16 spin-½ fermions on Haldane's sphere at 2l = 11 with Gaussian repulsion in the n = 1 level, total spin 0

N = 16 spin-½ fermions share the 12 orbitals of one Landau level on a sphere, a finite shell with l = 11/2. That is the value 2l = (3/4) N − 1 of the singlet ν = 4/3 state. With n_m the number of pairs of angular momentum 2l − m (spin triplets for odd m, singlets otherwise), and Haldane's pseudopotentials V_m as coefficients,
H = 0.785 n₀ + 0.727 n₁ + 0.675 n₂ + 0.63 n₃ + 0.591 n₄ + 0.558 n₅ + 0.53 n₆ + 0.507 n₇ + 0.489 n₈ + 0.476 n₉ + 0.467 n₁₀ + 0.462 n₁₁.
These are the rounded values for exp(−r²/18) in the n = 1 Landau level, with r the chord in magnetic lengths ℓ and radius √(9/2). There is no neutralizing background. Bound the lowest energy E with total spin S = 0.

Bounds are rounded outwards (lower ones down, upper ones up), and the certificate's constant down. Gaps come from the printed numbers, and the shares of the excess are rounded to sum to 100%.

The 12 numbers n_m ≥ 0 sum to 120, of which S(S + 1)/2 + 3N(N − 2)/8 = 84 are triplets. Spread evenly over the pair states they give 74.9796, the mean energy of all 70,785 states with S = S_z = 0. The best S = 0 vector in 11,483 occupation states (9 s) gives E ≤ 74.4096. Gaps to the upper bound are given as shares of the 0.5700 gained below that mean.

Minimizing ⟨H⟩ over mean n_m, under conditions that every state obeys, bounds E from below. The rank-k density multipole has the square G_k = 16 + 2 Σ R_k(m) n_m ≥ 0, where the 6j symbol in R_k(m) = 12(−1)^m{11/2 11/2 11−m; 11/2 11/2 k} makes it a polynomial in x = (11 − m)(12 − m)/71.5 − 1: R₁ = x, R₂ = (429 x² + 6 x − 143)/280. The spin density gives G′_k = 48 + 2 (Σ_triplet − 3 Σ_singlet) R_k n_m ≥ 0. The eight holes form h_m = n_m − (1/3) w_m ≥ 0 pairs in a channel of w_m states, so n₀ ≥ 23/3, n₁ ≥ 21, n₂ ≥ 19/3 and so on.
With G₁ alone, the minimum 74.0616 has n₃ ≈ 82.13, n₄ = 36 and n₅ = 28/15, where R₁ ≈ 0.007, −0.217, −0.413 and G₁ = 0.
With G₁ and G₂ alone, the minimum 74.3764 has n₀ ≈ 11.93, n₂ ≈ 24.07, n₃ ≈ 59.26 and n₁₁ ≈ 24.74, where R₂ ≈ 0.604, −0.403, −0.510, 1.000 and G₁ = G₂ = 0.
With G₁, …, G₃ alone, the minimum 74.3801 has n₀ ≈ 19.38, n₃ ≈ 61.39, n₄ ≈ 16.62, n₇ ≈ 4.95 and n₁₁ ≈ 17.66, where R₃ ≈ 0.363, −0.049, 0.287, 0.176, −1.000 and G₁ = G₂ = G₃ = 0.
With G₁, …, G₅ alone, the minimum 74.3802 has n₀ ≈ 19.29, n₂ ≈ 0.605, n₃ ≈ 61.02, n₄ ≈ 16.11, n₇ ≈ 5.60 and n₁₁ ≈ 17.37, where R₅ ≈ 0.075, 0.386, 0.168, −0.293, 0.390, −1.000 and G₁ = G₂ = G₃ = G₅ = 0.
Each row gives the bound, and the multipole that its minimum violates most (relative to its constant term), both from unrounded n_m.
conditions | E ≥ | gap | worst multipole | time
G_k, k ≤ 1 | 74.0616 | 61% | G₂ = −101 | <1 ms
G_k, k ≤ 2 | 74.3764 | 5.8% | G₇ = −69 | <1 ms
G_k, k ≤ 3 | 74.3801 | 5.2% | G₇ = −62 | 1 ms
G_k, k ≤ 4 | 74.3801 | 5.2% | G₇ = −62 | 1 ms
G_k, k ≤ 5 | 74.3802 | 5.2% | G₇ = −62 | 1 ms
G_k, k ≤ 6 | 74.3802 | 5.2% | G₇ = −62 | 2 ms
G_k, k ≤ 8 | 74.3945 | 2.6% | G′₁ = −137 | 2 ms
G_k, k ≤ 10 | 74.3968 | 2.2% | G′₁ = −112 | 3 ms
G_k, k ≤ 11 | 74.3977 | 2.1% | G′₁ = −83 | 3 ms
all G_k, G′_k | 74.4016 | 1.4% | all ≥ 0 | 6 ms
+ holes | 74.4030 | 1.2% | all ≥ 0 | 8 ms
Onsager's choice, subtracting the potential's own multipole expansion, gives 74.3387 (gap 12%).

A rounded certificate for the full linear program subtracts
0.088101 G₁ + 0.00328 G₂ + 0.000012 G₃ + 0.000232 G₇ + 0.000036 G₉ + 0.000046 G₁₁ + 0.000007 G′₁ + 0.000206 h₁ + 0.000417 h₆ + 0.000278 h₁₀ + 0.00034 (triplets − 84)
from H, leaving the constant −1.4329550 and pair energies ≥ 0.6319649. So E ≥ 120·0.6319649 − 1.4329550 ≥ 74.4028. The best trial state's excess of 0.0068 over that sits, by unrounded values, in G₂ (38%), G₇ (28%), h₁ (13%), h₆ (7%), G₉ (4%) and G₁₁ (3%), with the other 7% in smaller terms. The unrounded certificate, which isn't printed, proves the stronger 74.4030.

For cubic O, O†O + OO† has no three-body part, so it constrains the n_m too. Its positivity for O = a†a†a† (T1: 28 blocks up to 4×4, 30 ms) leaves the bound as it is. Adding O = a†a†a (T2: 33 blocks up to 12×12, 90 ms) gives 74.4070 (gap 0.46%). In all, 74.4070 ≤ E ≤ 74.4096, with the lower bound from the run with T2, whose own certificate isn't printed.

The mean n_m for m ≤ 9 at each optimum, and the structure factor from all the unrounded n_m (uncertified):
m | x | spread evenly | linear program | + T1, T2 | best trial
0 | 0.85 | 10.62 | 9.06 | 9.94 | 7.77
1 | 0.54 | 26.73 | 21.00 | 21.15 | 25.36
2 | 0.26 | 8.77 | 12.31 | 10.32 | 11.72
3 | 0.01 | 21.64 | 26.90 | 26.77 | 21.41
4 | −0.22 | 6.92 | 7.39 | 6.89 | 7.50
5 | −0.41 | 16.55 | 15.85 | 16.44 | 16.91
6 | −0.58 | 5.08 | 3.67 | 4.36 | 4.83
7 | −0.72 | 11.45 | 9.88 | 11.34 | 12.17
8 | −0.83 | 3.23 | 2.58 | 3.06 | 2.94
9 | −0.92 | 6.36 | 6.27 | 6.69 | 6.78
G_k/16 for k = 1, …, 11, linear program: 0, 0, 0, 1.49, 0.47, 0.79, 0, 0.63, 0, 0.78, 0.
+ T1, T2: 0.00, 0.04, 0.44, 1.08, 0.74, 0.42, 0.22, 0.30, 0.30, 0.39, 0.32.
Best trial: 0.00, 0.05, 0.22, 0.43, 0.54, 0.54, 0.51, 0.47, 0.40, 0.34, 0.30.

The same conditions, spin by spin:
S | E ≥ | E ≤
0 | 74.4070 | 74.4096
1 | 74.4072 | 74.4133
2 | 74.4077 | 74.4119
3 | 74.4084 | 74.4127
4 | 74.4096 | 74.4177
No spin is excluded for the ground state. A Zeeman term −B S_z forces S = 4 when B > 0.0093.